Bosons with pair hopping on the chain at filling 1/2

Each site of the infinite chain holds any number of bosons, n = b†b. A site has 2 neighbours.
H = −Σ_⟨ij⟩ K_ij + Σ u_i, with K_ij = b_i†b_j + 0.1b_i†²b_j² + h.c. and u = ¾n(n − 1).
Bound e, the lowest energy per site at mean density ⟨n⟩ = 1/2.

Bounds and percentage ranges are rounded outwards (lower ends down, upper ends up). Gaps and other percentages come from the printed numbers.

Anderson's bound writes H as a sum of overlapping cluster Hamiltonians h, each at least its lowest level. A chemical potential handles the density: replacing u by v = u + 1.5n shifts e by 0.75. Each h conserves N = Σ n, so small N can be diagonalized (levels at or near the minimum are rounded down, to certified floors). For the tail of large N, h is bounded by a sum of one-site floors, since K_ij ≤ κ_i + κ_j with κ = 0.9n + 0.1n².
A bond has h = −K₁₂ + ½(v₁ + v₂). On |1, 1⟩, |2, 0⟩ (symmetrized) it is [3/2, −2; −2, 2.05]. For N = 0…2 the lowest levels are 0, −0.25001, −0.2438. For whole n the floor is 0.275n² − 0.525n ≥ 0.3n − 0.55 on each end, so h ≥ 0.3N − 1.1, which is at least −0.2 from N = 3 on. So e ≥ −0.75 − 0.25001 ≥ −1.0001.

For the star of bonds around a site, let h be 0.53u + 0.85n at the centre, plus the mean of 0.47u + 0.83n − K over its 2 neighbours. For N = 0…4 the lowest levels are 0, −0.10731, −0.1062, 0.0026, 0.2215. For whole n the floor is 0.2975n² − 0.4475n ≥ 0.2n − 0.35 on the centre and 0.12625n² − 0.21125n ≥ 0.2n − 0.3175 on each of 2 tips, so h ≥ 0.2N − 0.985, which is at least 0.015 from N = 5 on. The stars add up to H with u replaced by u + 1.68n, so e ≥ −0.84 − 0.10731 ≥ −0.9474.

Trial states bound e from above. The best Gutzwiller product of one-site states that was found has probabilities P(0), P(1), … ≈ 0.577, 0.352, 0.065, 0.006, <0.001, … with |⟨b⟩| = 0.70. From its unrounded amplitudes, on-site energy 0.1267 and hopping −1.014 give e ≤ −0.8873. Products of clusters of 2 sites, holding 1/2 of the bonds, give −0.8923. Matrix-product states of bond dimension 2, 4, 8 and 12 give −0.9093, −0.9119, −0.9123 and −0.9123.

In the table, a cluster's bonds first have equal weights within a class, each with its share of its ends. Then each u, n and bond gets its own weight. The chemical potential is optimized for every entry. Sectors up to the listed N are certified one by one, on symmetric states, which hold the lowest level by Perron–Frobenius. An asterisk means that the tail's floor is reached, so a higher N could do better. Gaps from the reweighted bounds to −0.9123 are relative to T = 1.00, the size of the hopping energy in the matrix-product state.
clusters | sites | N ≤ | states in the largest sector | e ≥ (equal) | e ≥ (reweighted) | gap | seconds
bonds | 2 | 24 | 13 | −1.0001 | −1.0001 | 8.8% | 0.07
stars | 3 | 5 | 12 | −0.9469 | −0.9468 | 3.5% | 0.06
4 consecutive sites | 4 | 6 | 44 | −0.9435 | −0.9419 | 3.0% | 0.08
5 consecutive sites | 5 | 8 | 255 | −0.9303 | −0.9285 | 1.6% | 0.3
6 consecutive sites | 6 | 13 | 4284 | −0.9300 | −0.9266 | 1.4% | 2
7 consecutive sites | 7 | 15 | 27192 | −0.9244 | −0.9215 | 0.92% | 7
8 consecutive sites | 8 | 17 | 173052 | −0.9245 | −0.9206* | 0.83% | 81
9 consecutive sites | 9 | 13 | 101850 | −0.9214 | −0.9191* | 0.68% | 28

For the 9 consecutive sites, leaving the weights of n, of u or of the bonds unoptimized gives −0.9204, −0.9210 or −0.9207. With all weights free, also making equivalent sites agree on every P(n) up to n = 4 gives −0.9187. Thus −0.9187 ≤ e ≤ −0.9123, and the Gutzwiller bound is too high by 2.5% to 3.2% of T.

With the hopping scaled by s, using reweighted 6 consecutive sites:
s | e ≥ | Gutzwiller e ≤ | its largest |⟨b⟩|
1/4 | −0.1989 | −0.1681 | 0.64
1/2 | −0.4317 | −0.3925 | 0.68
3/4 | −0.6765 | −0.6361 | 0.70
5/4 | −1.1795 | −1.1423 | 0.70
As e is concave in s, the true hopping energy at s = 1 is at least (−1.1795 + 0.9123)/0.25 = −1.0688 and at most (−0.9123 + 0.4317)/0.5 = −0.9612.